39 particles with the logarithmic repulsion −ln r in a periodic 2D cell

39 identical classical particles lie in a periodic cell of area 39, which is a rhombus with cos γ = 1/4. They and their images interact by v(r) = −ln r, in a uniform neutralizing background. Enclose e₀, the least value of the energy per particle e.

Bounds, including those on the frustration, are rounded outwards (lower ones down, upper ones up). Gaps come from the printed bounds.

The edges are 6.347, 6.347, and the wave exp(2πik·x) with indices (n₁ n₂) has k² = q/75.523, where q = 2n₁² + 2n₂² − n₁n₂. Take Ewald's split v = s + w with s = ½E₁(πr²), and let a hat denote the Fourier transform. Then e = b + ½ Σ s(r) + ½ Σ m ŵ(k). The first sum is over a particle's partners and images, averaged over particles, and the second over k ≠ 0, with m = |Σ exp(2πik·x)|²/1521. The constant is b = [−ŝ(0) − w(0)]/2 = −0.680486. Both sums are nonnegative, so e₀ ≥ −0.6805.

A Bravais lattice fits if its reciprocal basis has integer indices with determinant ±39. The best found are:
basis | q | first three r (partners) | ½ Σ s | ½ Σ m ŵ | e, at most
(6 3) (1 7) | 72, 93 | 0.976 (2), 1.11 (2), 1.162 (2) | 0.01020 | 0.01275 | −0.65753
(3 6) (5 −3) | 72, 83 | 0.976 (2), 1.048 (2), 1.271 (2) | 0.01081 | 0.01358 | −0.65609
(6 3) (1 −6) | 72, 80 | 0.976 (2), 1.029 (2), 1.347 (2) | 0.011199 | 0.014106 | −0.65518
(1 6) (7 3) | 68, 95 | 0.949 (2), 1.122 (2), 1.196 (2) | 0.01118 | 0.01413 | −0.65517
The best of 304 numerical descents is lower by 0.00094. A particle's nearest partners average 0.15 at 0.94, 0.1 at 0.96, 4.51 at 0.99–1.10, 0.41 at 1.12–1.13, 0.21 at 1.16 and 0.1 at 1.19, and its verified energy gives e₀ ≤ −0.65847.

Following Delsarte and Yudin, move a function g(x) = Σ g_k cos(2πk·x)/39 from the first sum to the second. Both stay nonnegative if g lies below s summed over images and g_k ≥ −ŵ(k), and the bound rises by [g₀ − g(0)]/2. Linear programs find g, and Taylor bounds on boxes prove the inequality. Gaps are relative to the 0.0220 between b and the upper bound. Unused waves have g_k = 0, so their ½ Σ m ŵ is dropped, which is listed for the best trial on the same scale. The relaxed (dual) optimum can give an unused wave an impossible m ≤ −0.002, and the first with k² < 5.5 is named.
q up to | waves | lower bound | gap | dropped | violated | seconds
23 | 40 | −0.6786 | 92% | 55% | m(3 3) = −0.60 | 0.2
50 | 86 | −0.6732 | 67% | 53% | m(5 3) = −0.34 | 0.3
83 | 138 | −0.6700 | 52% | 13% | m(7 4) = −0.071 | 0.6
167 | 272 | −0.66049 | 9.2% | under 0.1% | m(8 −3) = −0.020 | 0.8
248 | 412 | −0.66025 | 8.1% | under 0.1% | m(11 −1) = −0.14 | 1.3
380 | 626 | −0.66022 | 8.0% | under 0.1% | m(14 0) = −0.12 | 1.7
So −0.66022 ≤ e₀ ≤ −0.65847.

Some waves of the best certificate, with m averaged over those related by symmetry (uncertified; 0 means zero within the solvers' tolerance):
indices | number | q | k | ŵ | ŵ + g_k | m, relaxed | m, trial
(1 0) | 4 | 2 | 0.163 | 5.53 | 5.53 | 0 | 2×10⁻⁷
(1 1) | 2 | 3 | 0.199 | 3.54 | 3.53 | 0 | 5×10⁻⁹
(1 −1) | 2 | 5 | 0.257 | 1.95 | 1.95 | 0 | 1×10⁻⁵
(3 −2) | 4 | 32 | 0.651 | 0.0992 | 0.0821 | 0 | 0.0011
(5 −2) | 4 | 68 | 0.949 | 0.0104 | 0.0019 | 0 | 0.0003
(6 1) | 4 | 68 | 0.949 | 0.0104 | 0.0018 | 0 | 0.00041
(6 2) | 4 | 68 | 0.949 | 0.0104 | 0.0017 | 0 | 0.0096
(6 0) | 4 | 72 | 0.976 | 0.00835 | 0.00073 | 0 | 0.00048
(6 3) | 4 | 72 | 0.976 | 0.00835 | 0.00072 | 0 | 0.044
(5 5) | 2 | 75 | 0.997 | 0.00708 | 0.00053 | 0 | 0.032
(4 −4) | 2 | 80 | 1.029 | 0.00539 | 0 | 0.030 | 0.0039
(6 −1) | 4 | 80 | 1.029 | 0.00539 | 0 | 0.10 | 2×10⁻⁵
(6 4) | 4 | 80 | 1.029 | 0.00539 | 0 | 0.25 | 0.30
(5 −3) | 4 | 83 | 1.048 | 0.00459 | 0 | 0.26 | 0.49
(6 −2) | 4 | 92 | 1.104 | 0.00284 | 0 | 0.20 | 0.0019
(6 5) | 4 | 92 | 1.104 | 0.00284 | 0 | 0.18 | 0.034
(7 2) | 4 | 92 | 1.104 | 0.00284 | 0 | 0.11 | 0.063
(7 1) | 4 | 93 | 1.110 | 0.00270 | 0 | 0.33 | 0.30
(7 3) | 4 | 95 | 1.122 | 0.00243 | 0 | 0.044 | 0.037
(7 0) | 4 | 98 | 1.139 | 0.00208 | 0 | 0.030 | 0.00061
(5 −4) | 4 | 102 | 1.162 | 0.00169 | 0.00018 | 0 | 0.0001
Over all waves, and from unrounded values, the trial's ½ Σ (ŵ + g_k) m is 56% of the gap, with 10% from (3 −2), and its pairs' s − g is the rest.

The infinite triangular crystal has e = −0.660559. This cell provably frustrates it, by between 0.00033 and 0.0021 per particle.